Bounds on the charge gap of a C₁₂H₁₂ non-Kekulé diradical with one square in the Hubbard model

The molecule is C₁₂H₁₂, with the SMILES [CH2]C([CH2])=C1C=CC1=CC=CC=C. Its 12 carbons, numbered in that order, have one π orbital each, and the 12 bonds are 1–2–3, 4–5–…–12, 2–4 and 4–7. The Hamiltonian is H = −t Σ hᵢⱼ + U Σ nᵢ↑nᵢ↓, where hᵢⱼ = Σσ (c†ᵢσ cⱼσ + h.c.) hops along a bond. Here t = 1 and U = 4, so energies are in units of t.

E(N) is the lowest energy of this finite lattice model with N π electrons and any spin. We bound Δ = E(13) + E(11) − 2E(12), the model's ionization energy less its electron affinity.

Bounds are rounded outwards (lower ones down, upper ones up). Differences and percentages come from the printed numbers.

The Hückel levels are ±2.3519, ±1.7566, ±1.4680, ±1.0509, ±0.3508 and 0 (twice), so 12 free electrons leave an open shell, with two in the two orbitals at 0. The graph is bipartite, so particle–hole symmetry gives E(13) = E(11) + 4.

energy | N = 11 | N = 12 | N = 13 | second difference
free electrons | −13.9564 | −13.9564 | −13.9564 | 0.0000
least interaction energy | 0 | 0 | 4 | 4
best determinant found (upper bounds) | −6.293 | −5.453 | −2.293 | 2.320
Lanczos vector (upper bounds) | −7.602 | −6.497 | −3.602 | 1.790

The Lanczos vectors have spins 1/2, 1 and 1/2. To prove Δ > 0, lower bounds on E(11) and E(13) must add up to more than 2×(−6.497) = −12.994. For each N we minimize ⟨H⟩ over moments for which ⟨A†B⟩ is a positive semidefinite matrix and ⟨A†(Σnᵢ − N)⟩ = 0, averaging over the symmetry (1↔3), and verify the dual solution in interval arithmetic. For N = 11 and 13 every multiplet has a member with total Sᶻ = ½, so that is fixed too. Rung 0 draws A and B from 1, cᵢσ, nᵢ, nᵢ↑nᵢ↓, cᵢ↑cᵢ↓ and the spins Sᵢ, and each later rung adds a family, all together with adjoints, spin-rotated images and i ↔ j.

rung | added | most moments | seconds | E(11) ≥ | E(12) ≥ | E(13) ≥ | Δ ≥ | Δ ≤
0 | – | 758 | 1.4 | −13.957 | −13.957 | −9.957 | −10.920 | 16.710
1 | nᵢ↓cᵢ↑ on the 12 atoms | 1092 | 2.0 | −9.105 | −7.728 | −5.105 | −1.216 | 4.252
2 | Sᶻᵢcⱼ↑ + S⁻ᵢcⱼ↓ on the 12 bonds | 2352 | 12 | −8.389 | −7.024 | −4.389 | 0.216 | 2.844
3 | nᵢcⱼ↑ on the 12 bonds | 4289 | 68 | −8.317 | −7.004 | −4.317 | 0.360 | 2.804

Rung 2 is the first to prove Δ > 0. By the last, 12 electrons are favoured over both 11 and 13 for every chemical potential between −6.497 + 8.317 = 1.820 and −4.317 + 6.497 = 2.180. The last brackets on the three energies are 0.715, 0.507 and 0.715 wide, which makes that on Δ 2.444 wide, or 137% of the trial states' |Δ|.

Rung 2 gives these bounds when it is told less about the sector.

rung 2 with | E(11) ≥ | E(12) ≥ | E(13) ≥ | Δ ≥ | Δ ≤
no condition on Sᶻ | −8.411 | −7.024 | −4.411 | 0.172 | 2.844
only ⟨Σnᵢ⟩ = N | −8.411 | −7.024 | −4.411 | 0.172 | 2.844

These are some of the last rung's uncertified moments, with the symmetry-averaged trial states' in brackets.

moment | N = 11 | N = 12 | N = 13
⟨n₁⟩ | 0.951 (0.980) | 1.000 (1.000) | 1.049 (1.020)
⟨n₂⟩ | 0.911 (0.969) | 1.000 (1.000) | 1.089 (1.031)
⟨n₄⟩ | 0.882 (0.906) | 1.000 (1.000) | 1.118 (1.094)
⟨n₅⟩ | 0.900 (0.939) | 1.000 (1.000) | 1.100 (1.061)
⟨n₆⟩ | 0.907 (0.973) | 1.000 (1.000) | 1.093 (1.027)
⟨n₇⟩ | 0.888 (0.855) | 1.000 (1.000) | 1.112 (1.145)
⟨n₈⟩ | 0.903 (0.838) | 1.000 (1.000) | 1.097 (1.162)
Σ⟨nᵢ↑nᵢ↓⟩ | 0.777 (0.883) | 1.012 (1.080) | 1.777 (1.883)

For other values of U rung 2 gives:

U | E(11) | E(12) | E(13) | Δ ≥ | trial Δ | Δ ≤
1 | [−11.882, −11.729] | [−11.553, −11.438] | [−10.882, −10.729] | 0.112 | 0.418 | 0.648
2 | [−10.385, −9.953] | [−9.651, −9.369] | [−8.385, −7.953] | −0.032 | 0.832 | 1.396
8 | [−6.362, −5.345] | [−4.327, −3.792] | [1.638, 2.655] | 2.860 | 4.894 | 5.964
16 | [−4.865, −3.835] | [−2.344, −2.002] | [11.135, 12.165] | 10.274 | 12.334 | 13.018